Which types of cubic operator raise the lower bound

Example 1: Co(CO)₄⁻ (singlet), in the valence orbitals of 6-31G

Co(CO)₄⁻, tetrahedral at the metal. Its nuclei are fixed at these points, in Å:
Co 0 0 0
C2 1.033 1.033 −1.033
O3 1.697 1.697 −1.697
C4 −1.033 −1.033 −1.033
O5 −1.697 −1.697 −1.697
C6 1.033 −1.033 1.033
O7 1.697 −1.697 1.697
C8 −1.033 1.033 1.033
O9 −1.697 1.697 1.697
We keep 50 electrons in 38 localized RHF/6-31G valence orbitals, freeze 34 core electrons and leave out everything beyond the span of the intrinsic atomic orbitals (built on a minimal ANO-RCC basis, with no 4p shell on Co). Filled in Hartree–Fock: 1 = dz²(Co), 2 = dx²−y²(Co), 3 = dyz(Co), 4 = dxy(Co), 5 = dxz(Co), 6 = sp(C2), 7 = σ(C2–O3), 8 = π(C2–O3), 9 = π′(C2–O3), 10 = sp(O3), 11 = sp(C4), 12 = σ(C4–O5), 13 = π(C4–O5), 14 = π′(C4–O5), 15 = sp(O5), 16 = sp(C6), 17 = σ(C6–O7), 18 = π(C6–O7), 19 = π′(C6–O7), 20 = sp(O7), 21 = sp(C8), 22 = σ(C8–O9), 23 = π(C8–O9), 24 = π′(C8–O9), 25 = sp(O9). Empty: 26 = s(Co), 27 = σ*(C2–O3), 28 = π*(C2–O3), 29 = π*′(C2–O3), 30 = σ*(C4–O5), 31 = π*(C4–O5), 32 = π*′(C4–O5), 33 = σ*(C6–O7), 34 = π*(C6–O7), 35 = π*′(C6–O7), 36 = σ*(C8–O9), 37 = π*(C8–O9), 38 = π*′(C8–O9).

H is the Hamiltonian in these orbitals, defined by its integrals rounded to doubles, and E₀ is its lowest singlet energy, in this finite basis and not the continuum. Energies are in millihartree, measured from the Hartree–Fock energy, rounded to −1831.69998 hartree. Hartree–Fock means the solution that our iterations reach, which need not be the lowest. Bounds are proved, rounding errors included, and other numbers are only computed. The bounds are rounded outwards, and the windows between them come from the printed numbers, as do percentages. A solve can stop short of its optimum, usually by under 0.1 millihartree, so two solves of the same program can differ slightly.

A lower bound L comes from a semidefinite program that writes H − L as a sum of squares, plus terms that vanish at this electron number and spin. The P, Q and G conditions supply the squares O†O in which O is a sum of terms a_p a_q (P), of terms a†_p a†_q (Q), or of terms a†_p a_q and a constant (G). The T2′ condition supplies (C + u)†(C + u) + (C + v)(C + v)†, whose three-body parts cancel. Here C is a sum of cubic terms a†_p a_q a_r, and u and v are sums of single annihilators. We use the doublet part of T2′, in which C has spin ½ and is a sum of terms E_pq a_r, where E_pq = a†_p↑ a_q↑ + a†_p↓ a_q↓. The dual program minimizes the energy over one- and two-electron density matrices that give the vanishing terms a zero mean and no allowed square a negative one. No real state need have these relaxed density matrices. A square's mean is a quadratic form in its coefficients, so each condition says that this form's matrix has no negative eigenvalue. To write it, we normal-order the terms with respect to Hartree–Fock, and count distinct products of spin-orbital operators as orthonormal.

An upper bound comes from a trial state, for which we try two or more choices of orbitals and starting point, suggested by a rough solve with T2′, and keep the most promising. Apart from the bound, we compute the state's second-order perturbation correction, from a random sample of its terms if there are too many to sum.

A selected-CI trial state of about 1 million determinants in localized orbitals gives E₀ ≤ −616.2, and second-order perturbation theory would lower its energy by 47.4. P, Q and G give E₀ ≥ −882.3, so the window between the bounds is 266.1 wide.

The whole T2′ matrix has rows for 38³ = 54872 index triples pqr. It gives E₀ ≥ −701.3, a window of 85.1. We now build it up by type, with u and v ranging over all orbitals. We sort the orbitals into classes: d = 1–5 (valence d); f = 6–25 (other filled); e = 26–38 (empty). A pattern such as e†de stands for the terms a†_p a_q a_r with p in e, one of q and r in d and the other in e, and ∗ is any orbital. Each round tries adding each of several patterns, and keeps the one that gains most per new triple. We stop after 11 rounds, or sooner if we have 94% of the whole matrix's gain or fewer than three candidates.

Before trying a change, we find the lowest and the fifth-lowest eigenvalue of the enlarged T2′ matrix at the present relaxed density matrices, in thousandths. A negative eigenvalue is a violation, and any above −0.05 is shown as 0.

We consider the patterns with a class for every index and, since their lowest eigenvalues all look small beside the whole matrix's gain, also those with two ∗. A round's candidates are those that hold under 45% of all triples and would add something, counting as one any that would add the same triples. If that makes 20 or more, we cut them down to those that would add at least 10% to our triples, or at least 2% of all triples. If there are more than twelve candidates, we make a quick estimate of the lowest eigenvalue with each, and try the seven with the lowest ratio of that to (new triples)^0.6, and four others at random.

Round 1. We try 11 of the 21 candidates.
pattern | new triples | lowest eigenvalue | fifth
d†ff | 2000 | 0 | 0
d†ee | 845 | −6.3 | −0.4
f†de | 2600 | −2.3 | −2.0
f†ff | 8000 | −7.7 | −2.2
f†ee | 3380 | −14.6 | −3.1
e†df | 2600 | −1.9 | 0
e†de | 1690 | −12.6 | −10.8
e†ff | 5200 | −9.7 | −4.7
d†∗∗ | 7220 | −19.2 | −13.5
∗†d∗ | 13490 | −32.2 | −28.9
e†∗∗ | 18772 | −72.6 | −71.0
Gains (here and below, from the unrounded bounds), largest first: e†∗∗ 65.0, ∗†d∗ 26.5, d†∗∗ 9.0, f†ee 8.3, e†ff 5.4, e†de 1.9, f†ff 0.70, d†ee 0.17, f†de 0.01, d†ff 0.00, e†df 0.00.
We add e†∗∗, which makes 18772 triples and gives E₀ ≥ −817.3, a window of 201.1.

Round 2, with e†∗∗. We try 11 of the 14 candidates.
pattern | new triples | lowest eigenvalue | fifth
d†dd | 125 | −11.7 | −10.7
d†df | 1000 | −6.1 | −4.0
d†de | 650 | −11.8 | −10.9
d†fe | 2600 | −6.0 | −5.2
d†ee | 845 | −5.3 | −3.6
f†dd | 500 | −2.4 | −1.4
f†df | 4000 | −9.5 | −9.2
f†fe | 10400 | −10.7 | −10.3
f†ee | 3380 | −10.4 | −3.1
d†∗∗ | 7220 | −21.4 | −20.4
∗†d∗ | 8875 | −21.2 | −19.4
Gains, largest first: ∗†d∗ 40.4, d†∗∗ 39.4, f†fe 30.5, f†ee 21.1, f†df 17.5, d†de 11.2, d†dd 10.0, d†fe 8.7, d†df 5.6, d†ee 4.5, f†dd 1.7.
We add d†dd, which makes 18897 triples and gives E₀ ≥ −807.2, a window of 191.0.

Round 3, with e†∗∗ and d†dd. We try 11 of the 13 candidates.
pattern | new triples | lowest eigenvalue | fifth
d†df | 1000 | −7.2 | −5.7
d†de | 650 | −9.1 | −6.6
d†fe | 2600 | −5.9 | −5.6
d†ee | 845 | −5.7 | −4.4
f†dd | 500 | −2.7 | −0.9
f†df | 4000 | −8.3 | −7.6
f†de | 2600 | −5.3 | −4.5
f†fe | 10400 | −10.9 | −10.6
f†ee | 3380 | −9.7 | −3.2
d†∗∗ | 7095 | −17.3 | −15.2
∗†d∗ | 8750 | −17.7 | −15.4
Gains, largest first: f†fe 31.4, ∗†d∗ 30.4, d†∗∗ 29.4, f†ee 20.2, f†df 10.5, d†fe 8.6, d†de 8.2, f†de 5.8, d†df 4.8, d†ee 4.4, f†dd 1.6.
We add d†de, which makes 19547 triples and gives E₀ ≥ −799.0, a window of 182.8.

Round 4, with e†∗∗, d†dd and d†de.
pattern | new triples | lowest eigenvalue | fifth
d†df | 1000 | −6.6 | −4.9
d†ff | 2000 | −3.5 | −3.2
d†fe | 2600 | −5.5 | −5.1
d†ee | 845 | −4.9 | −4.6
f†dd | 500 | −2.4 | −1.6
f†df | 4000 | −5.9 | −5.7
f†de | 2600 | −5.6 | −3.3
f†ff | 8000 | −7.5 | −7.1
f†fe | 10400 | −10.6 | −10.5
f†ee | 3380 | −8.7 | −5.3
d†∗∗ | 6445 | −11.7 | −10.1
∗†d∗ | 8100 | −11.6 | −10.6
Gains, largest first: f†fe 30.8, f†ff 24.3, ∗†d∗ 22.1, d†∗∗ 21.1, f†ee 20.1, f†df 9.1, d†fe 7.3, d†ff 5.2, d†df 5.0, f†de 4.6, d†ee 4.3, f†dd 1.9.
We add f†ee, which makes 22927 triples and gives E₀ ≥ −778.9, a window of 162.7.

Round 5, with e†∗∗, d†dd, d†de and f†ee.
pattern | new triples | lowest eigenvalue | fifth
d†df | 1000 | −3.0 | −2.1
d†ff | 2000 | −3.2 | −2.7
d†fe | 2600 | −3.6 | −3.3
d†ee | 845 | −7.9 | −6.4
f†dd | 500 | −1.0 | −0.9
f†df | 4000 | −7.5 | −5.3
f†de | 2600 | −6.7 | −3.5
f†ff | 8000 | −6.0 | −5.7
f†fe | 10400 | −8.5 | −8.3
d†∗∗ | 6445 | −10.9 | −8.1
∗†d∗ | 8100 | −10.4 | −8.2
Gains, largest first: f†fe 35.3, d†∗∗ 24.1, ∗†d∗ 22.9, f†ff 17.5, d†ee 12.8, f†df 9.1, f†de 6.8, d†fe 6.1, d†ff 4.7, d†df 3.5, f†dd 1.1.
We add d†ee, which makes 23772 triples and gives E₀ ≥ −766.1, a window of 149.9.

Round 6, with e†∗∗, d†dd, d†de, f†ee and d†ee.
pattern | new triples | lowest eigenvalue | fifth
d†df | 1000 | −2.4 | −2.2
d†ff | 2000 | −2.1 | −2.0
d†fe | 2600 | −3.3 | −2.8
f†dd | 500 | −1.7 | −1.7
f†df | 4000 | −7.0 | −6.7
f†de | 2600 | −6.2 | −2.2
f†ff | 8000 | −4.8 | −4.6
f†fe | 10400 | −8.7 | −7.4
d†∗∗ | 5600 | −5.0 | −4.5
∗†d∗ | 8100 | −9.5 | −7.9
Gains, largest first: f†fe 36.6, ∗†d∗ 26.1, f†ff 13.7, d†∗∗ 11.3, f†df 10.0, f†de 6.5, d†fe 5.1, d†df 2.9, d†ff 2.7, f†dd 0.92.
We add f†fe, which makes 34172 triples and gives E₀ ≥ −729.5, a window of 113.3.

Round 7, with e†∗∗, d†dd, d†de, f†ee, d†ee and f†fe.
pattern | new triples | lowest eigenvalue | fifth
d†df | 1000 | −1.8 | −1.2
d†ff | 2000 | −1.5 | −0.9
d†fe | 2600 | −2.9 | −2.6
f†dd | 500 | −1.1 | −1.1
f†df | 4000 | −4.3 | −3.9
f†de | 2600 | −5.0 | −3.0
f†ff | 8000 | −2.6 | −2.2
d†∗∗ | 5600 | −3.7 | −3.0
∗†d∗ | 8100 | −8.4 | −5.6
Gains, largest first: ∗†d∗ 18.9, d†∗∗ 10.8, f†de 10.4, f†ff 6.4, d†fe 5.7, f†df 5.7, d†ff 2.7, d†df 2.3, f†dd 1.4.
We add f†de, which makes 36772 triples and gives E₀ ≥ −719.1, a window of 102.9.

Round 8, with e†∗∗, d†dd, d†de, f†ee, d†ee, f†fe and f†de.
pattern | new triples | lowest eigenvalue | fifth
d†df | 1000 | −1.2 | −1.0
d†ff | 2000 | −0.4 | −0.3
d†fe | 2600 | −2.8 | −2.5
f†dd | 500 | −0.9 | −0.7
f†df | 4000 | −3.1 | −2.8
f†ff | 8000 | −2.2 | −2.1
d†∗∗ | 5600 | −3.5 | −2.7
∗†d∗ | 5500 | −4.1 | −3.4
Gains, largest first: ∗†d∗ 8.5, d†∗∗ 7.8, f†ff 5.6, d†fe 5.0, f†df 5.0, d†df 1.8, d†ff 1.6, f†dd 0.82.
We add d†fe, which makes 39372 triples and gives E₀ ≥ −714.1, a window of 97.9.

Round 9, with e†∗∗, d†dd, d†de, f†ee, d†ee, f†fe, f†de and d†fe.
pattern | new triples | lowest eigenvalue | fifth
d†df | 1000 | −1.3 | −0.8
d†ff | 2000 | −0.3 | −0.2
f†dd | 500 | −0.4 | −0.3
f†df | 4000 | −2.3 | −2.3
f†ff | 8000 | −1.5 | −1.2
d†∗∗ | 3000 | −1.6 | −1.0
∗†d∗ | 5500 | −3.0 | −2.6
Gains, largest first: ∗†d∗ 6.1, f†ff 5.2, f†df 4.1, d†∗∗ 2.9, d†df 1.7, d†ff 1.3, f†dd 0.32.
We add d†df, which makes 40372 triples and gives E₀ ≥ −712.5, a window of 96.3.

Round 10, with e†∗∗, d†dd, d†de, f†ee, d†ee, f†fe, f†de, d†fe and d†df.
pattern | new triples | lowest eigenvalue | fifth
d†ff | 2000 | −0.2 | −0.1
f†dd | 500 | −0.4 | −0.4
f†df | 4000 | −1.1 | −1.0
f†ff | 8000 | −1.3 | −1.1
∗†d∗ | 4500 | −1.5 | −1.1
Gains, largest first: f†ff 4.7, ∗†d∗ 4.5, f†df 4.0, d†ff 1.2, f†dd 0.32.
We add ∗†d∗, which makes 44872 triples and gives E₀ ≥ −708.0, a window of 91.8.

So 82% of the triples gain 174.3 of the possible 181.0, or 96%.

Example 2: Ni(CO)₂H₂ (singlet), in the valence orbitals of 6-31G

The definitions and methods carry over from above, with every symbol now referring to this example.

Ni(CO)₂H₂, tetrahedral at the metal. Its nuclei are fixed at these points, in Å:
Ni 0 0 0.643
C2 1.437 0 −0.373
O3 2.376 0 −1.037
C4 −1.437 0 −0.373
O5 −2.376 0 −1.037
H6 0 −1.241 1.521
H7 0 1.241 1.521
We keep 32 electrons in 24 localized RHF/6-31G valence orbitals, freeze 26 core electrons and leave out everything beyond the span of the intrinsic atomic orbitals (built on a minimal ANO-RCC basis, with no 4p shell on Ni). Filled in Hartree–Fock: 1 = dxy(Ni), 2 = dyz(Ni), 3 = dxz(Ni), 4 = dz²(Ni), 5 = σ(Ni–H6), 6 = σ(Ni–H7), 7 = sp(C2), 8 = σ(C2–O3), 9 = πy(C2–O3), 10 = π(C2–O3), 11 = sp(O3), 12 = sp(C4), 13 = σ(C4–O5), 14 = πy(C4–O5), 15 = π(C4–O5), 16 = sp(O5). Empty: 17 = sd(Ni), 18 = σ*(H6–Ni–H7), 19 = σ*(C2–O3), 20 = πy*(C2–O3), 21 = π*(C2–O3), 22 = σ*(C4–O5), 23 = πy*(C4–O5), 24 = π*(C4–O5).

Energies are in millihartree, measured from the Hartree–Fock energy, rounded to −1732.86955 hartree.

A selected-CI trial state of about 1 million determinants in localized orbitals gives E₀ ≤ −329.7, and second-order perturbation theory would lower its energy by 4.3. P, Q and G give E₀ ≥ −472.9, so the window between the bounds is 143.2 wide.

The whole T2′ matrix has rows for 24³ = 13824 index triples pqr. It gives E₀ ≥ −351.1, a window of 21.4. We now build it up by type, with u and v ranging over all orbitals. We sort the orbitals into classes: d = 1–4 (valence d); f = 5–16 (other filled); e = 17–24 (empty). A pattern such as e†de stands for the terms a†_p a_q a_r with p in e, one of q and r in d and the other in e.

We consider the patterns with a class for every index.

Round 1. We try 11 of the 18 candidates.
pattern | new triples | lowest eigenvalue | fifth
d†dd | 64 | 0 | 0
d†df | 384 | 0 | 0
d†ff | 576 | 0 | 0
f†de | 768 | 0 | 0
f†ff | 1728 | −7.6 | −1.9
f†fe | 2304 | −12.6 | −10.1
f†ee | 768 | −9.8 | −0.6
e†de | 512 | −3.7 | 0
e†ff | 1152 | −13.9 | 0
e†fe | 1536 | −8.0 | −5.5
e†ee | 512 | −3.6 | −1.3
Gains (here and below, from the unrounded bounds), largest first: f†fe 7.5, e†ff 4.2, f†ee 4.0, e†fe 2.1, f†ff 0.70, e†de 0.02, e†ee 0.02, d†dd 0.00, d†df 0.00, d†ff 0.00, f†de 0.00.
We add f†ee, which makes 768 triples and gives E₀ ≥ −469.0, a window of 139.3.

Round 2, with f†ee. We try 11 of the 17 candidates.
pattern | new triples | lowest eigenvalue | fifth
d†df | 384 | −7.6 | −6.3
d†de | 256 | −10.5 | −1.6
d†ee | 256 | −13.7 | −1.0
f†dd | 192 | −0.5 | −0.1
f†de | 768 | −9.0 | −3.2
f†ff | 1728 | −17.1 | −9.1
f†fe | 2304 | −14.3 | −12.4
e†dd | 128 | −0.2 | 0
e†de | 512 | −8.2 | −2.8
e†fe | 1536 | −16.5 | −8.5
e†ee | 512 | −10.4 | −3.1
Gains, largest first: f†fe 13.7, e†fe 10.2, f†ff 5.7, e†ee 3.6, d†df 2.4, d†ee 2.1, d†de 1.6, f†de 1.6, e†de 1.3, f†dd 0.12, e†dd 0.01.
We add d†ee, which makes 1024 triples and gives E₀ ≥ −466.9, a window of 137.2.

Round 3, with f†ee and d†ee. We try 11 of the 16 candidates.
pattern | new triples | lowest eigenvalue | fifth
d†dd | 64 | −3.6 | −0.4
d†df | 384 | −7.6 | −5.4
d†de | 256 | −11.4 | −2.6
d†fe | 768 | −9.6 | −6.6
f†dd | 192 | −3.8 | −0.5
f†de | 768 | −12.6 | −3.9
e†dd | 128 | −3.7 | −0.2
e†df | 768 | −4.4 | −0.5
e†de | 512 | −12.0 | −3.4
e†ff | 1152 | −9.5 | −1.0
e†ee | 512 | −17.7 | −7.7
Gains, largest first: e†ee 5.3, e†ff 3.8, d†fe 2.8, d†de 2.7, d†df 2.6, f†de 2.6, e†de 1.7, e†df 0.23, f†dd 0.19, d†dd 0.15, e†dd 0.08.
We add d†de, which makes 1280 triples and gives E₀ ≥ −464.2, a window of 134.5.

Round 4, with f†ee, d†ee and d†de. We try 11 of the 15 candidates.
pattern | new triples | lowest eigenvalue | fifth
d†dd | 64 | −3.7 | −0.3
d†df | 384 | −7.2 | −5.8
f†dd | 192 | −1.6 | −0.6
f†de | 768 | −13.0 | −4.2
f†ff | 1728 | −17.8 | −8.7
f†fe | 2304 | −24.4 | −18.7
e†df | 768 | −2.1 | −0.7
e†de | 512 | −8.8 | −5.7
e†ff | 1152 | −19.9 | −8.7
e†fe | 1536 | −17.5 | −9.5
e†ee | 512 | −20.7 | −17.3
Gains, largest first: f†fe 26.4, e†fe 13.5, e†ff 9.8, f†ff 7.9, e†ee 7.8, f†de 3.2, d†df 3.0, e†de 2.0, e†df 0.47, d†dd 0.40, f†dd 0.25.
We add e†ee, which makes 1792 triples and gives E₀ ≥ −456.4, a window of 126.7.

Round 5, with f†ee, d†ee, d†de and e†ee. We try 11 of the 14 candidates.
pattern | new triples | lowest eigenvalue | fifth
d†dd | 64 | −4.1 | −1.2
d†df | 384 | −7.3 | −6.2
d†ff | 576 | −4.8 | −3.0
d†fe | 768 | −8.9 | −6.6
f†df | 1152 | −12.1 | −4.7
f†de | 768 | −10.9 | −4.9
f†fe | 2304 | −26.2 | −15.9
e†dd | 128 | −4.1 | −1.1
e†de | 512 | −6.8 | −4.5
e†ff | 1152 | −27.0 | −13.6
e†fe | 1536 | −18.7 | −9.5
Gains, largest first: f†fe 33.3, e†ff 16.9, e†fe 15.3, d†fe 4.9, d†df 4.0, f†de 3.9, f†df 3.2, e†de 2.7, d†ff 1.8, d†dd 0.84, e†dd 0.54.
We add e†ff, which makes 2944 triples and gives E₀ ≥ −439.5, a window of 109.8.

Round 6, with f†ee, d†ee, d†de, e†ee and e†ff. We try 11 of the 13 candidates.
pattern | new triples | lowest eigenvalue | fifth
d†dd | 64 | −5.1 | −1.2
d†df | 384 | −7.2 | −3.7
d†ff | 576 | −8.7 | −3.9
d†fe | 768 | −10.6 | −5.5
f†dd | 192 | −1.6 | −0.6
f†de | 768 | −12.1 | −5.4
f†ff | 1728 | −14.6 | −8.4
f†fe | 2304 | −19.2 | −16.2
e†dd | 128 | −6.9 | −0.7
e†de | 512 | −7.9 | −5.8
e†fe | 1536 | −15.8 | −10.1
Gains, largest first: f†fe 29.5, e†fe 19.4, f†ff 16.8, d†fe 6.1, f†de 6.1, e†de 4.6, d†ff 4.2, d†df 3.8, e†dd 2.2, d†dd 1.9, f†dd 0.85.
We add d†dd, which makes 3008 triples and gives E₀ ≥ −437.6, a window of 107.9.

Round 7, with f†ee, d†ee, d†de, e†ee, e†ff and d†dd.
pattern | new triples | lowest eigenvalue | fifth
d†df | 384 | −7.3 | −3.3
d†ff | 576 | −8.6 | −3.7
d†fe | 768 | −10.0 | −5.4
f†dd | 192 | −2.8 | −0.7
f†df | 1152 | −9.9 | −5.0
f†de | 768 | −12.0 | −6.1
f†ff | 1728 | −14.4 | −8.6
f†fe | 2304 | −19.3 | −16.2
e†dd | 128 | −9.0 | −0.8
e†df | 768 | −10.6 | −3.4
e†de | 512 | −9.0 | −5.8
e†fe | 1536 | −15.5 | −10.3
Gains, largest first: f†fe 30.2, e†fe 19.9, f†ff 17.2, f†de 6.7, d†fe 6.1, e†de 6.1, e†df 5.2, d†ff 4.2, f†df 4.2, d†df 3.6, e†dd 2.6, f†dd 0.69.
We add e†dd, which makes 3136 triples and gives E₀ ≥ −435.0, a window of 105.3.

Round 8, with f†ee, d†ee, d†de, e†ee, e†ff, d†dd and e†dd.
pattern | new triples | lowest eigenvalue | fifth
d†df | 384 | −7.9 | −3.3
d†ff | 576 | −8.6 | −3.5
d†fe | 768 | −9.6 | −6.6
f†dd | 192 | −3.7 | −0.9
f†df | 1152 | −9.9 | −5.2
f†de | 768 | −12.2 | −6.5
f†ff | 1728 | −14.2 | −8.9
f†fe | 2304 | −19.7 | −16.4
e†df | 768 | −14.0 | −3.7
e†de | 512 | −11.0 | −6.4
e†fe | 1536 | −15.3 | −10.9
Gains, largest first: f†fe 32.2, e†fe 20.8, f†ff 17.4, f†de 6.8, d†fe 6.0, e†de 6.0, e†df 5.8, f†df 4.5, d†ff 4.2, d†df 3.8, f†dd 0.89.
We add f†fe, which makes 5440 triples and gives E₀ ≥ −402.7, a window of 73.0.

Round 9, with f†ee, d†ee, d†de, e†ee, e†ff, d†dd, e†dd and f†fe.
pattern | new triples | lowest eigenvalue | fifth
d†df | 384 | −11.1 | −2.9
d†ff | 576 | −3.2 | −1.3
d†fe | 768 | −7.4 | −5.1
f†dd | 192 | −2.4 | −0.5
f†df | 1152 | −7.3 | −5.0
f†de | 768 | −8.4 | −4.4
f†ff | 1728 | −10.6 | −5.2
e†df | 768 | −7.5 | −2.9
e†de | 512 | −14.1 | −5.9
e†fe | 1536 | −12.2 | −7.1
Gains, largest first: e†fe 16.2, f†ff 11.1, e†de 6.9, e†df 6.0, d†df 5.7, f†de 5.7, d†fe 4.8, f†df 4.4, d†ff 2.2, f†dd 0.92.
We add d†df, which makes 5824 triples and gives E₀ ≥ −397.1, a window of 67.4.

Round 10, with f†ee, d†ee, d†de, e†ee, e†ff, d†dd, e†dd, f†fe and d†df.
pattern | new triples | lowest eigenvalue | fifth
d†ff | 576 | −2.1 | −0.9
d†fe | 768 | −7.0 | −3.7
f†dd | 192 | −2.5 | −0.5
f†df | 1152 | −7.2 | −3.6
f†de | 768 | −7.5 | −4.5
f†ff | 1728 | −10.2 | −4.8
e†df | 768 | −7.1 | −2.7
e†de | 512 | −12.1 | −6.1
e†fe | 1536 | −10.2 | −6.7
Gains, largest first: e†fe 14.7, f†ff 9.8, e†de 7.4, e†df 6.0, f†de 5.2, d†fe 4.7, f†df 3.9, d†ff 1.7, f†dd 0.95.
We add e†de, which makes 6336 triples and gives E₀ ≥ −389.7, a window of 60.0.

Round 11, with f†ee, d†ee, d†de, e†ee, e†ff, d†dd, e†dd, f†fe, d†df and e†de.
pattern | new triples | lowest eigenvalue | fifth
d†ff | 576 | −1.8 | −0.9
d†fe | 768 | −4.9 | −2.5
f†dd | 192 | −2.6 | −0.4
f†df | 1152 | −4.6 | −3.2
f†de | 768 | −6.2 | −4.0
f†ff | 1728 | −9.5 | −4.6
e†df | 768 | −7.3 | −2.6
e†fe | 1536 | −8.7 | −5.0
Gains, largest first: e†fe 13.7, f†ff 9.9, e†df 6.9, f†de 5.7, f†df 4.8, d†fe 4.0, d†ff 1.8, f†dd 1.1.
We add e†df, which makes 7104 triples and gives E₀ ≥ −382.7, a window of 53.0.

So 51% of the triples gain 90.2 of the possible 121.8, or 74%.

Example 3: [O=CH···H···AlH₂]⁻ with H1 1.22 Å from C and 1.95 Å from Al (singlet), in 6-31G

The definitions and methods carry over from above, with every symbol now referring to this example.

The reacting complex [O=CH···H···AlH₂]⁻, with H1 1.22 Å from C and 1.95 Å from Al, in a straight line. Its nuclei are fixed at these points, in Å:
H1 −0.252 −0.193 0
C −0.401 −1.403 0
O 0.514 −2.167 0
H4 −1.454 −1.732 0
Al −0.012 1.743 0
H6 −1.252 2.678 0
H7 1.418 2.348 0
We keep 18 electrons in 32 localized RHF/6-31G orbitals, and freeze 14 core electrons. Filled in Hartree–Fock: 1 = σ(H1–C), 2 = σ(C–O), 3 = πz(C–O), 4 = σ(C–H4), 5 = sp(O), 6 = p(O), 7 = sp(Al), 8 = σ(Al–H6), 9 = σ(Al–H7). Empty: 10 = σ*(H1–C), 11 = σ*(C–O), 12 = πz*(C–O), 13 = σ*(C–H4), 14 = pz(Al), 15 = σ*(Al–H6), 16 = σ*(Al–H7). Outer (empty, and beyond the valence shells): 17 = s on H1; 18–21 = s, px, py, pz on C; 22–25 = s, px, py, pz on O; 26 = s on H4; 27–30 = s, px, py, pz on Al; 31 = s on H6; 32 = s on H7.

Energies are in millihartree, measured from the Hartree–Fock energy, rounded to −356.73076 hartree.

A selected-CI trial state of about 2 million determinants in localized orbitals gives E₀ ≤ −296.5, and second-order perturbation theory would lower its energy by 3.1. P, Q and G give E₀ ≥ −411.2, so the window between the bounds is 114.7 wide.

The whole T2′ matrix has rows for 32³ = 32768 index triples pqr. It gives E₀ ≥ −306.8, a window of 10.3. We now build it up by type, with u and v ranging over all orbitals. We sort the orbitals into classes: f = 1–9 (filled); e = 10–16 (empty valence); o = 17–32 (outer). A pattern such as o†fo stands for the terms a†_p a_q a_r with p in o, one of q and r in f and the other in o, and ∗ is any orbital.

We consider the patterns with a class for every index and, since their lowest eigenvalues all look small beside the whole matrix's gain, also those with two ∗.

Round 1. We try 11 of the 21 candidates.
pattern | new triples | lowest eigenvalue | fifth
f†ff | 729 | −4.2 | −2.8
f†fe | 1134 | −9.5 | −6.9
f†fo | 2592 | −1.7 | −1.0
f†ee | 441 | −5.5 | 0
f†eo | 2016 | 0 | 0
e†ff | 567 | −7.3 | −2.9
e†fe | 882 | −10.1 | −5.8
o†eo | 3584 | −0.1 | 0
f†∗∗ | 9216 | −46.1 | −30.2
e†∗∗ | 7168 | −28.7 | −15.8
∗†e∗ | 12768 | −39.1 | −29.4
Gains (here and below, from the unrounded bounds), largest first: f†∗∗ 42.4, ∗†e∗ 41.8, e†∗∗ 14.6, f†fe 2.5, e†ff 1.5, e†fe 1.0, f†ee 0.18, f†ff 0.17, f†fo 0.13, f†eo 0.00, o†eo 0.00.
We add f†∗∗, which makes 9216 triples and gives E₀ ≥ −368.8, a window of 72.3.

Round 2, with f†∗∗. We try 11 of the 14 candidates.
pattern | new triples | lowest eigenvalue | fifth
e†ff | 567 | −7.2 | −3.3
e†fe | 882 | −26.9 | −6.2
e†fo | 2016 | −4.1 | −2.5
e†ee | 343 | −17.4 | −6.4
e†oo | 1792 | −1.7 | −1.3
o†fe | 2016 | −4.3 | −1.9
o†fo | 4608 | −3.3 | −2.6
o†ee | 784 | −3.1 | −1.4
o†oo | 4096 | −1.6 | −1.1
e†∗∗ | 7168 | −36.9 | −18.7
∗†e∗ | 9177 | −31.5 | −17.4
Gains, largest first: e†∗∗ 33.7, ∗†e∗ 33.0, e†fe 10.7, e†ee 7.1, o†fo 7.0, e†ff 6.4, e†fo 5.6, o†fe 4.5, e†oo 3.5, o†ee 3.3, o†oo 3.3.
We add e†ee, which makes 9559 triples and gives E₀ ≥ −361.7, a window of 65.2.

Round 3, with f†∗∗ and e†ee. We try 11 of the 13 candidates.
pattern | new triples | lowest eigenvalue | fifth
e†ff | 567 | −6.9 | −3.3
e†fe | 882 | −19.4 | −6.0
e†fo | 2016 | −3.4 | −2.5
e†eo | 1568 | −4.8 | −2.6
o†ff | 1296 | −2.6 | −1.5
o†fe | 2016 | −3.8 | −2.2
o†fo | 4608 | −3.9 | −2.9
o†ee | 784 | −2.3 | −1.4
o†eo | 3584 | −3.8 | −2.3
e†∗∗ | 6825 | −23.0 | −11.1
∗†e∗ | 8834 | −21.7 | −10.2
Gains, largest first: e†∗∗ 26.8, ∗†e∗ 26.0, e†fe 9.1, o†fo 8.1, o†eo 5.8, e†ff 5.5, e†eo 5.3, e†fo 5.1, o†ff 4.9, o†fe 4.4, o†ee 2.3.
We add e†fe, which makes 10441 triples and gives E₀ ≥ −352.6, a window of 56.1.

Round 4, with f†∗∗, e†ee and e†fe.
pattern | new triples | lowest eigenvalue | fifth
e†ff | 567 | −3.9 | −2.5
e†fo | 2016 | −2.8 | −1.9
e†eo | 1568 | −4.1 | −1.5
e†oo | 1792 | −1.8 | −1.0
o†ff | 1296 | −3.0 | −1.8
o†fe | 2016 | −3.9 | −1.6
o†fo | 4608 | −3.5 | −2.4
o†ee | 784 | −2.4 | −1.3
o†eo | 3584 | −3.2 | −1.9
o†oo | 4096 | −1.7 | −1.2
e†∗∗ | 5943 | −6.6 | −4.0
∗†e∗ | 7952 | −6.4 | −4.9
Gains, largest first: e†∗∗ 17.6, ∗†e∗ 16.8, o†fo 9.4, o†eo 6.5, o†ff 6.4, e†ff 6.1, e†eo 4.9, o†oo 4.9, e†fo 4.8, o†fe 4.1, e†oo 3.5, o†ee 3.0.
We add e†ff, which makes 11008 triples and gives E₀ ≥ −346.5, a window of 50.0.

Round 5, with f†∗∗, e†ee, e†fe and e†ff.
pattern | new triples | lowest eigenvalue | fifth
e†fo | 2016 | −2.8 | −1.4
e†eo | 1568 | −4.0 | −1.6
e†oo | 1792 | −1.8 | −1.0
o†ff | 1296 | −3.9 | −2.1
o†fe | 2016 | −4.4 | −1.8
o†fo | 4608 | −3.7 | −2.4
o†ee | 784 | −2.7 | −1.4
o†eo | 3584 | −3.6 | −2.1
o†oo | 4096 | −1.7 | −1.4
e†∗∗ | 5376 | −6.0 | −3.3
∗†e∗ | 7952 | −6.4 | −5.2
Gains, largest first: ∗†e∗ 18.5, o†ff 12.0, e†∗∗ 11.5, o†fo 10.3, o†eo 7.0, o†oo 6.9, e†eo 5.1, o†fe 5.1, e†fo 3.8, o†ee 3.6, e†oo 3.1.
We add o†ff, which makes 12304 triples and gives E₀ ≥ −334.5, a window of 38.0.

Round 6, with f†∗∗, e†ee, e†fe, e†ff and o†ff.
pattern | new triples | lowest eigenvalue | fifth
e†fo | 2016 | −2.5 | −1.0
e†eo | 1568 | −3.4 | −1.0
e†oo | 1792 | −2.2 | −1.3
o†fe | 2016 | −5.2 | −2.3
o†fo | 4608 | −3.6 | −2.4
o†ee | 784 | −1.7 | −0.8
o†eo | 3584 | −3.4 | −1.9
o†oo | 4096 | −1.7 | −1.2
e†∗∗ | 5376 | −5.6 | −2.5
∗†e∗ | 7952 | −6.8 | −4.3
Gains, largest first: ∗†e∗ 19.7, e†∗∗ 11.9, o†fo 11.6, o†fe 10.4, o†eo 5.8, o†oo 5.2, e†oo 4.5, e†eo 4.3, e†fo 3.9, o†ee 1.5.
We add o†fe, which makes 14320 triples and gives E₀ ≥ −324.1, a window of 27.6.

Round 7, with f†∗∗, e†ee, e†fe, e†ff, o†ff and o†fe.
pattern | new triples | lowest eigenvalue | fifth
e†fo | 2016 | −1.7 | −0.9
e†eo | 1568 | −2.0 | −0.6
e†oo | 1792 | −1.0 | −0.2
o†fo | 4608 | −3.4 | −1.8
o†ee | 784 | −1.9 | −1.0
o†eo | 3584 | −3.1 | −1.7
o†oo | 4096 | −1.0 | −0.7
e†∗∗ | 5376 | −3.1 | −1.5
∗†e∗ | 5936 | −4.0 | −2.5
Gains, largest first: ∗†e∗ 9.3, o†fo 8.6, e†∗∗ 7.8, o†eo 4.8, e†fo 3.6, e†eo 2.9, o†oo 2.3, o†ee 1.8, e†oo 1.2.
We add o†ee, which makes 15104 triples and gives E₀ ≥ −322.3, a window of 25.8.

Round 8, with f†∗∗, e†ee, e†fe, e†ff, o†ff, o†fe and o†ee.
pattern | new triples | lowest eigenvalue | fifth
e†fo | 2016 | −1.4 | −0.8
e†eo | 1568 | −1.9 | −0.6
e†oo | 1792 | −1.0 | −0.2
o†fo | 4608 | −3.2 | −1.8
o†eo | 3584 | −2.9 | −1.5
o†oo | 4096 | −1.0 | −0.7
e†∗∗ | 5376 | −3.0 | −1.3
∗†e∗ | 5152 | −3.4 | −1.8
Gains, largest first: o†fo 8.6, ∗†e∗ 7.5, e†∗∗ 7.3, o†eo 5.0, e†fo 3.1, e†eo 2.8, o†oo 1.8, e†oo 1.3.
We add o†fo, which makes 19712 triples and gives E₀ ≥ −313.6, a window of 17.1.

Round 9, with f†∗∗, e†ee, e†fe, e†ff, o†ff, o†fe, o†ee and o†fo.
pattern | new triples | lowest eigenvalue | fifth
e†fo | 2016 | −0.8 | −0.4
e†eo | 1568 | −0.8 | −0.3
e†oo | 1792 | −0.3 | −0.1
o†eo | 3584 | −1.8 | −0.9
o†oo | 4096 | −0.4 | −0.2
e†∗∗ | 5376 | −1.3 | −0.7
∗†e∗ | 5152 | −2.2 | −1.0
Gains, largest first: ∗†e∗ 4.6, e†∗∗ 4.5, o†eo 3.3, e†fo 2.4, e†eo 1.7, o†oo 0.77, e†oo 0.51.
We add e†fo, which makes 21728 triples and gives E₀ ≥ −311.2, a window of 14.7.

So 66% of the triples gain 100.0 of the possible 104.4, or 96%.